Cluster expansion of a lattice gas on the Cairo pentagonal lattice: how to share the energy among clusters

The infinite Cairo pentagonal lattice has sites (0,0), (4,4) of type A and (1,−3), (−3,−1), (3,1), (−1,3) of type B, repeated with periods (8,0) and (0,8), with metric R² = x² + y². Each site has an occupation n = 0 or 1, and H = Σ V nᵢnⱼ + Σ W nᵢnⱼnₖ − Σ μ nᵢ, counting each pair once, with couplings labelled by symmetry class. W acts on every image of the right triangle (0,0), (3,1), (−1,3) (4/3 per site).

class | R² | example | pairs per site
1 | 8 | (5,−1) to (3,1), B–B | 1/3
2 | 10 | (0,0) to (3,1), A–B | 4/3
3 | 20 | (3,1) to (−1,3), B–B | 4/3

Bound the ground-state energy per site, E₀, for (V₁, V₂, V₃, W, μ) = (4, 1, 2, 1, 10), (8, −3, 2, 1, 4) and (−6, 2, 2, −1, 2).

With spatial averages θ = ⟨n⟩, P = ⟨nᵢnⱼ⟩ and T = ⟨nᵢnⱼnₖ⟩, the energy per site is E = (1/3)V₁P₁ + (4/3)V₂P₂ + (4/3)V₃P₃ + (4/3)WT − (1/3)μθ_A − (2/3)μθ_B. If a cluster's energy ε averages to E over its symmetry images, then E₀ ≥ min ε. Equal shares divide each coefficient by the number of such terms in the cluster. Optimized shares, from a linear program, move weight between terms that are congruent under the lattice's symmetries. Consistent marginals also allow differences of congruent products that are not in H, which average to zero too. Every bound is checked exactly on all states. The clusters need not be nested, and a site's letter also stands for its value.

sites | cluster | terms in θ_A, θ_B, P₁, P₂, P₃, T | states up to symmetry
5 | a (0,0), b (3,1), c (−1,3), d (4,4), e (1,5) | 2, 3, 1, 4, 2, 2 | 20
8 | a (4,−4), b (1,−3), c (5,−1), d (0,0), e (8,0), f (3,1), g (7,3), k (4,4) | 4, 4, 1, 8, 4, 4 | 84
9 | a (1,−3), b (−3,−1), c (0,0), d (3,1), e (−1,3), f (7,3), g (4,4), k (1,5), l (5,7) | 2, 7, 1, 8, 8, 8 | 272
12 | a (3,−7), b (4,−4), c (1,−3), d (−3,−1), e (5,−1), f (0,0), g (8,0), k (3,1), l (11,1), m (7,3), o (4,4), p (5,7) | 4, 8, 1, 12, 8, 8 | 1104

The 5-site cluster can be checked by hand. The table below lists its states up to symmetry, with their sums of the terms in θ_A, θ_B, P₁, P₂, P₃, T, and their energies.
For (4, 1, 2, 1, 10), equal shares for (θ_A, θ_B, P₁, P₂, P₃, T) are (−5/3, −20/9, 4/3, 1/3, 4/3, 2/3), which gives ε₁ ≥ −52/9. Adding (2/9)(ac + de) − (2/9)(ab + bd), which averages to 0, gives ε₁′ ≥ −16/3.
For (8, −3, 2, 1, 4), equal shares are (−2/3, −8/9, 8/3, −1, 4/3, 2/3), which gives ε₂ ≥ −38/9. Adding −(4/9)(ac + de) + (4/9)(ab + bd), which averages to 0, gives ε₂′ ≥ −11/3.
For (−6, 2, 2, −1, 2), equal shares are (−1/3, −4/9, −2, 2/3, 4/3, −2/3), which gives ε₃ ≥ −26/9. Adding (11/18)(c + e) − (11/9)b, which averages to 0, gives ε₃′ ≥ −5/3.

abcde | sums of its terms | 9ε₁ | 9ε₁′ | 9ε₂ | 9ε₂′ | 9ε₃ | 6ε₃′
00000 | 0, 0, 0, 0, 0, 0 | 0 | 0 | 0 | 0 | 0 | 0
00001 | 0, 1, 0, 0, 0, 0 | −20 | −20 | −8 | −8 | −4 | 1
00010 | 1, 0, 0, 0, 0, 0 | −15 | −15 | −6 | −6 | −3 | −2
00011 | 1, 1, 0, 1, 0, 0 | −32 | −30 | −23 | −27 | −1 | 3
00101 | 0, 2, 1, 0, 0, 0 | −28 | −28 | 8 | 8 | −26 | −10
00110 | 1, 1, 0, 0, 0, 0 | −35 | −35 | −14 | −14 | −7 | −1
00111 | 1, 2, 1, 1, 0, 0 | −40 | −38 | −7 | −11 | −23 | −8
01000 | 0, 1, 0, 0, 0, 0 | −20 | −20 | −8 | −8 | −4 | −10
01001 | 0, 2, 0, 0, 1, 0 | −28 | −28 | −4 | −4 | 4 | −1
01010 | 1, 1, 0, 1, 0, 0 | −32 | −34 | −23 | −19 | −1 | −8
01011 | 1, 2, 0, 2, 1, 1 | −31 | −31 | −22 | −22 | 7 | 1
01101 | 0, 3, 1, 0, 2, 0 | −24 | −24 | 24 | 24 | −6 | −4
01110 | 1, 2, 0, 1, 1, 0 | −40 | −42 | −19 | −15 | 7 | 1
01111 | 1, 3, 1, 2, 2, 1 | −27 | −27 | 6 | 6 | −3 | −2
10010 | 2, 0, 0, 0, 0, 0 | −30 | −30 | −12 | −12 | −6 | −4
10011 | 2, 1, 0, 1, 0, 0 | −47 | −45 | −29 | −33 | −4 | 1
10111 | 2, 2, 1, 2, 0, 0 | −52 | −48 | −22 | −30 | −20 | −6
11010 | 2, 1, 0, 2, 0, 0 | −44 | −48 | −38 | −30 | 2 | −6
11011 | 2, 2, 0, 3, 1, 1 | −43 | −45 | −37 | −33 | 10 | 3
11111 | 2, 3, 1, 4, 2, 2 | −30 | −30 | −12 | −12 | 0 | 0

For (4, 1, 2, 1, 10), take vacancies only where x − y ≡ 2 mod 4 (6-site cell). Its moments (θ_A, θ_B, P₁, P₂, P₃, T) are (1, 1/2, 1/2, 1/2, 0, 0), so E₀ ≤ −16/3. The table gives a lowest state of each cluster under equal shares, and its lower bounds. Gaps, in brackets, are relative to the ordering energy (a uniformly random configuration’s energy minus this one’s), −7/2 + 16/3 = 11/6. Consistent marginals gain nothing over optimized shares on these clusters.

sites | lowest state | equal | optimized
5 | 10111 | −52/9 (24%) | −16/3
8 | 11011011 | −6 (36%) | −16/3
9 | 101011101 | −251/42 (35%) | −16/3
12 | 110101111011 | −41/6 (82%) | −16/3

So E₀ = −16/3. On 5 sites equal shares pick 10111, which, averaged over the cluster's symmetries, gives ⟨ab⟩ = 0 but ⟨ac⟩ = 1, although these are congruent.

For (8, −3, 2, 1, 4), take vacancies only where y ≡ 1 mod 4 (6-site cell). Its moments are (1, 1/2, 0, 1/2, 1/4, 1/4), so E₀ ≤ −11/3. Gaps, in brackets, are relative to the ordering energy, −3/2 + 11/3 = 13/6. Consistent marginals gain nothing over optimized shares on these clusters.

sites | lowest state | equal | optimized
5 | 11010 | −38/9 (26%) | −11/3
8 | 11011011 | −14/3 (46%) | −11/3
9 | 011100101 | −94/21 (37%) | −11/3
12 | 110101111011 | −5 (62%) | −11/3

So E₀ = −11/3.

For (−6, 2, 2, −1, 2), take particles only where x − y ≡ 2 mod 4 (6-site cell). Its moments are (0, 1/2, 1/2, 0, 0, 0), so E₀ ≤ −5/3. Gaps, in brackets, are relative to the ordering energy, −1/3 + 5/3 = 4/3. Consistent marginals gain nothing over optimized shares on these clusters.

sites | lowest state | equal | optimized
5 | 00101 | −26/9 (92%) | −5/3
8 | 00100100 | −8/3 (75%) | −5/3
9 | 100011010 | −58/21 (82%) | −5/3
12 | 100110011001 | −3 (100%) | −5/3

So E₀ = −5/3. On 5 sites equal shares pick 00101, which gives ⟨b⟩ = 0 but ⟨c⟩ = 1.

The linear programs for the two largest clusters took 0.1 s on 9 sites and 0.3 s on 12 sites.